Choosing moments to bound the energy of an open chain of 16 sites in the Hubbard model

The 16 sites have one orbital each, and the 15 bonds are 1–2–…–16. The Hamiltonian is H = −t Σ hᵢⱼ + U Σ nᵢ↑nᵢ↓, where hᵢⱼ = Σσ (c†ᵢσ cⱼσ + h.c.) hops along a bond. Here t = 1 and U = 12, so energies are in units of t.

E₀ is the lowest energy of this finite lattice model with 10 electrons. Which of nine families of constraints raise a lower bound on it most?

Bounds are rounded outwards (lower ones down, upper ones up). Unless stated otherwise, gaps and percentages come from the printed numbers.

The one-electron levels are ±1.966, ±1.865, ±1.700, ±1.478, ±1.205, ±0.891, ±0.547 and ±0.185, so 10 free electrons close a shell below a gap of 0.314, at a total of −16.43. With the interaction, the best determinant found, with Sᶻ = 5, gives E₀ ≤ −9.106, and a matrix-product state of bond dimension 200 gives E₀ ≤ −10.565. Their difference, 1.459, serves as the correlation energy.

A ground state makes the matrix ⟨A†B⟩ positive semidefinite for A, B in any list of operators, and has ⟨A†(Σnᵢ − 10)⟩ = 0, so the least ⟨H⟩ under these conditions is a lower bound. The first list has 1, cᵢσ, nᵢ, nᵢ↑nᵢ↓, cᵢ↑cᵢ↓, the spins Sᵢ and their adjoints. Averaging over spin rotations and the twofold symmetry of H leaves 456 unknown moments, and the bound is −16.430, which up to rounding is no better than dropping the interaction. No state has the optimal moments found. They make site 2 empty, single and double with probabilities p₀ = 0.223, p₁ = 0.777 and p₂ = 0.000, for which Cauchy–Schwarz limits √(⟨h₁₂⟩² + ⟨h₂₃⟩²) to √(8p₁)(√p₀ + √p₂) = 1.18, yet they have √(1.044² + 1.330²) = 1.69.

At site 2 the equations of motion are
  [c₂↑, H] = −c₁↑ − c₃↑ + 12n₂↓c₂↑,
  [n₂↓c₂↑, H] = 12n₂↓c₂↑ − (n₂↓c₁↑ − S⁻₂c₁↓ + c†₁↓c₂↑c₂↓) − (n₂↓c₃↑ − S⁻₂c₃↓ + c†₃↓c₂↑c₂↓).
They suggest some of these nine candidates, each taken together with adjoints, spin-rotated images and i ↔ j:
- Hubbard operators: nᵢ↓cᵢ↑ on the 16 sites
- bond hops: c†ᵢσ cⱼσ′ on the 15 bonds
- spin-dressed electrons: Sᶻᵢcⱼ↑ + S⁻ᵢcⱼ↓ on the 15 bonds
- charge-dressed electrons: nᵢcⱼ↑ on the 15 bonds
- spin-3/2 operators: S⁺ᵢcⱼ↓ on the 15 bonds
- spin twists: Sᵢ×Sⱼ on the 15 bonds
- distant spin dressings: Sᶻᵢcₖ↑ + S⁻ᵢcₖ↓ on the 14 pairs i, k two bonds apart
- two-site density matrices: ρ ⪰ 0 on the 15 bonds
- three-site density matrices: ρ ⪰ 0 on the 14 connected triples

Each round tries every candidate left. The table gives the share of the remaining gap that it closes, and the best is kept. A row ends when its family is kept, and too large means over 3500 moments. Nothing tried in round 6 reaches 2%, so we stop there. Figures for sets whose bounds aren't printed use unrounded values.

candidate | round 1 | round 2 | round 3 | round 4 | round 5 | round 6
Hubbard operators | 47% | 38% | 21%
bond hops | 65% | 50%
spin-dressed electrons | 0% | 34% | 17% | 16%
charge-dressed electrons | 0.3% | 16% | 0% | 10% | 9%
spin-3/2 operators | 0% | 18% | 11% | 0% | 0% | 0%
spin twists | 0% | 3% | 21% | 3% | 0% | 0%
distant spin dressings | 0% | 15% | 4% | 7% | 5% | too large
two-site density matrices | 50% | 0% | 0% | 0% | 0% | 0%
three-site density matrices | 70%

round | added | moments | largest block | seconds for the kept set | E₀ ≥ | gap/correlation energy
1 | three-site density matrices | 976 | 16 | 1.1 | −12.302 | 119%
2 | bond hops | 1445 | 31 | 2.1 | −11.439 | 60%
3 | Hubbard operators | 1585 | 31 | 2.0 | −11.257 | 47%
4 | spin-dressed electrons | 2138 | 31 | 4.4 | −11.148 | 40%
5 | charge-dressed electrons | 3055 | 46 | 17 | −11.097 | 36%

The spin-dressed electrons work together with the three-site density matrices: they raise the bound by under 0.001 in round 1, but by 0.591 in round 2. Once the three-site density matrices are in, the gain from bond hops falls from 3.806 to 0.863. Leaving one family out of the final set multiplies its gap by 1.62 (three-site density matrices), 1.06 (bond hops), 1.32 (Hubbard operators), 1.17 (spin-dressed electrons) and 1.10 (charge-dressed electrons).

Here are some uncertified moments of the optima found, beside the symmetry-averaged trial state's.

moment | round 1 | round 2 | round 5 | trial state
⟨n₁⟩ | 0.609 | 0.612 | 0.641 | 0.657
⟨n₂⟩ | 0.597 | 0.590 | 0.586 | 0.592
⟨n₃⟩ | 0.662 | 0.655 | 0.649 | 0.652
⟨n₄⟩ | 0.610 | 0.622 | 0.617 | 0.604
⟨n₅⟩ | 0.633 | 0.630 | 0.619 | 0.622
⟨n₆⟩ | 0.628 | 0.632 | 0.635 | 0.644
⟨n₇⟩ | 0.629 | 0.629 | 0.621 | 0.596
⟨n₁↑n₁↓⟩ | 0.002 | 0.002 | 0.002 | 0.003
⟨n₂↑n₂↓⟩ | 0.009 | 0.008 | 0.008 | 0.010
⟨n₃↑n₃↓⟩ | 0.008 | 0.007 | 0.007 | 0.007
⟨n₄↑n₄↓⟩ | 0.007 | 0.007 | 0.006 | 0.006
⟨n₅↑n₅↓⟩ | 0.006 | 0.007 | 0.006 | 0.008
⟨n₆↑n₆↓⟩ | 0.007 | 0.007 | 0.006 | 0.007
⟨n₇↑n₇↓⟩ | 0.007 | 0.007 | 0.006 | 0.006
⟨h₁₂⟩ | 0.921 | 0.908 | 0.889 | 0.906
⟨h₂₃⟩ | 0.892 | 0.829 | 0.819 | 0.818
⟨h₃₄⟩ | 0.926 | 0.828 | 0.777 | 0.690
⟨h₄₅⟩ | 0.893 | 0.852 | 0.831 | 0.821
⟨h₅₆⟩ | 0.893 | 0.839 | 0.792 | 0.779
⟨h₆₇⟩ | 0.899 | 0.843 | 0.811 | 0.752
⟨h₇₈⟩ | 0.896 | 0.842 | 0.814 | 0.787
⟨S₁·S₂⟩ | −0.164 | −0.151 | −0.144 | −0.174
⟨S₂·S₃⟩ | −0.212 | −0.187 | −0.159 | −0.177
⟨S₃·S₄⟩ | −0.193 | −0.190 | −0.140 | −0.110
⟨S₄·S₅⟩ | −0.173 | −0.184 | −0.113 | −0.131
⟨S₅·S₆⟩ | −0.176 | −0.186 | −0.135 | −0.183
⟨S₆·S₇⟩ | −0.173 | −0.186 | −0.138 | −0.119

With the multipliers checked in interval arithmetic, the families kept give −11.097 ≤ E₀ ≤ −10.565. For other values of U, here is the bracket with the first list and Hubbard operators, and the share of it that one more family closes.

U | −8 | −2 | 1 | 2 | 4 | 8 | 16
E₀ ≤ | −44.116 | −20.701 | −15.017 | −13.952 | −12.541 | −11.178 | −10.226
E₀ ≥ | −45.081 | −21.427 | −15.320 | −14.767 | −14.235 | −13.851 | −13.616
bond hops | 2% | 18% | 30% | 40% | 41% | 39% | 40%
spin-dressed electrons | 33% | 42% | 66% | 67% | 67% | 67% | 66%
charge-dressed electrons | 52% | 44% | 50% | 49% | 50% | 50% | 49%
spin-3/2 operators | 0% | 0% | 0% | 0% | 0% | 0% | 0%
spin twists | 0% | 0% | 0% | 0% | 0% | 0% | 0%
distant spin dressings | 4% | 10% | 17% | 13% | 9% | 5% | 3%
two-site density matrices | 6% | 8% | 7% | 12% | 19% | 28% | 35%
three-site density matrices | 46% | 27% | 42% | 51% | 57% | 63% | 67%